Free energy of a mixed-spin Heisenberg cluster of seven sites

Quantum spins a, c, d, f, g of size 1/2 and b, e of size 1 have H = ΣJ S·S′ = a·b + a·f + b·c + b·e + b·g + c·d + c·e + d·e + e·f + f·g. With ħ and Boltzmann's constant 1, bound F = −T ln Z at T = 1.

Bounds are rounded outwards (lower ones down, upper ones up), and the gaps between them come from the printed numbers.

There are 2⁵ × 3² = 288 states. With X = S(S + 1) = 3/4 and 2, the means mₙ of Hⁿ over them are m₁ = 0, m₂ = ΣJ²XX′/3 = (6×(3/4)×2 + 3×(3/4)² + 2²)/3 = 235/48 and, with two triangles, bce and cde, m₃ = (2/3)ΣΠ(JX) − ΣJ³XX′/6 = (2/3)(3 + 9/8) − (235/16)/6 = 29/96. Exact integer traces give the next ones as 16105/256, −1655/256, 14130995/12288, −13615189/24576.

Adding angular momenta, b·(a + c + e + g) ≥ −7/2, f·(a + e + g) ≥ −3/2 and (c·d + c·e + d·e) ≥ −7/4, so H ≥ −27/4. Parallel spins give the ceiling 19/4.

Z/288 is the mean over the spectrum of φ(x) = exp(−x), whose derivatives alternate in sign. A Gauss, Radau or Lobatto rule replaces the spectrum by a few weighted nodes with the same first K moments. It fixes none, one or both of those two ends as nodes, and the others are the roots of an orthogonal polynomial. By Hermite's remainder it overestimates Z if it has a node at −27/4, and otherwise underestimates it.
K = 2: Radau gives (235/2422) φ(−27/4) + 0.9030 φ(235/324) ≈ 82.87 + 0.44, so F ≥ −10.086.
   Radau gives 0.8217 φ(−235/228) + (235/1318) φ(19/4) ≈ 2.3033 + 0.0015, so F ≤ −6.497.
K = 3: Lobatto gives 0.04268 φ(−27/4) + 0.8316 φ(−0.3715) + 0.1257 φ(19/4) ≈ 36.45 + 1.21 + 0.001, so F ≥ −9.292.
   Gauss, from the roots of 11280x² − 696x − 55225, gives 0.5070 φ(−2.182) + 0.4930 φ(2.244) ≈ 4.494 + 0.052, so F ≤ −7.177.
K = 4: Radau, from the roots of x² − 1.3679x − 3.9484, gives 0.01863 φ(−27/4) + 0.6205 φ(−1.418) + 0.3609 φ(2.785) ≈ 15.91 + 2.56 + 0.02, so F ≥ −8.581.
   Radau, from the roots of 1567792x² + 3310992x − 4163297, gives 0.30256 φ(−2.9977) + 0.6226 φ(0.8858) + 0.07483 φ(19/4) ≈ 6.063 + 0.257 + 0.001, so F ≤ −7.506.
K = 5: Lobatto, from the roots of x² + 0.8354x − 3.130, gives 0.009445 φ(−27/4) + 0.41978 φ(−2.2355) + 0.5102 φ(1.400) + 0.06062 φ(19/4) ≈ 8.067 + 3.925 + 0.126 + 0.001, so F ≥ −8.158.
   Gauss, from the roots of x³ + 0.303823x² − 12.8685x − 1.78955, gives 0.17363 φ(−3.6739) + 0.62005 φ(−0.1388) + 0.20632 φ(3.509) ≈ 6.842 + 0.712 + 0.006, so F ≤ −7.685.
K = 6: Radau, from the roots of x³ − 1.406x² − 10.53x + 4.961, gives 0.0054801 φ(−27/4) + 0.27944 φ(−2.8683) + 0.56225 φ(0.4526) + 0.15283 φ(3.822) ≈ 4.680 + 4.920 + 0.358 + 0.003, so F ≥ −7.962.
   Radau, from the roots of x³ + 3.255x² − 6.636x − 9.626, gives 0.09359 φ(−4.280) + 0.5131 φ(−1.072) + 0.3459 φ(2.097) + 0.04741 φ(19/4) ≈ 6.761 + 1.499 + 0.042 + 0.0004, so F ≤ −7.779.

Twenty traces took 0.03 s. Gaps are relative to −T ln 288 − F, which is 2.16 at the last row's midpoint, and some odd K are skipped.
K | F ≥ | F ≤ | gap
6 | −7.962 | −7.779 | 8.5%
7 | −7.864 | −7.808 | 2.6%
8 | −7.841 | −7.823 | 0.83%
9 | −7.8296 | −7.8257 | 0.18%
10 | −7.82777 | −7.82681 | 0.044%
12 | −7.827079 | −7.827039 | 0.0019%
14 | −7.82704718 | −7.82704621 | 4.5×10⁻⁵%
For the lower bound at K = 6, the bond-by-bond floor −41/4 gives −8.485, and the floor −5.66 from a certified diagonalization gives −7.881.

The susceptibility has χT = tr M²e^(−H/T)/Z, with M = ΣSᶻ. The same rules bound that trace, on the spectrum weighted by M², and it is divided by the opposite bound on Z. The mean of M² over all states is ΣX/3 = 31/12, that of M²H is (2/9)ΣJXX′ = 235/72, and higher powers of H give 9421/576, 26237/576, 2172725/9216, 1679445/2048. With K = 12:
T | F ≥ | F ≤ | χT ≥ | χT ≤
4 | −23.256 | −23.255 | 1.885 | 1.886
2 | −12.502 | −12.501 | 1.402 | 1.403
1 | −7.828 | −7.827 | 0.841 | 0.842
1/2 | −6.28 | −6.25 | 0.41 | 0.44
1/4 | −6.10 | −5.83 | 0.07 | 1.34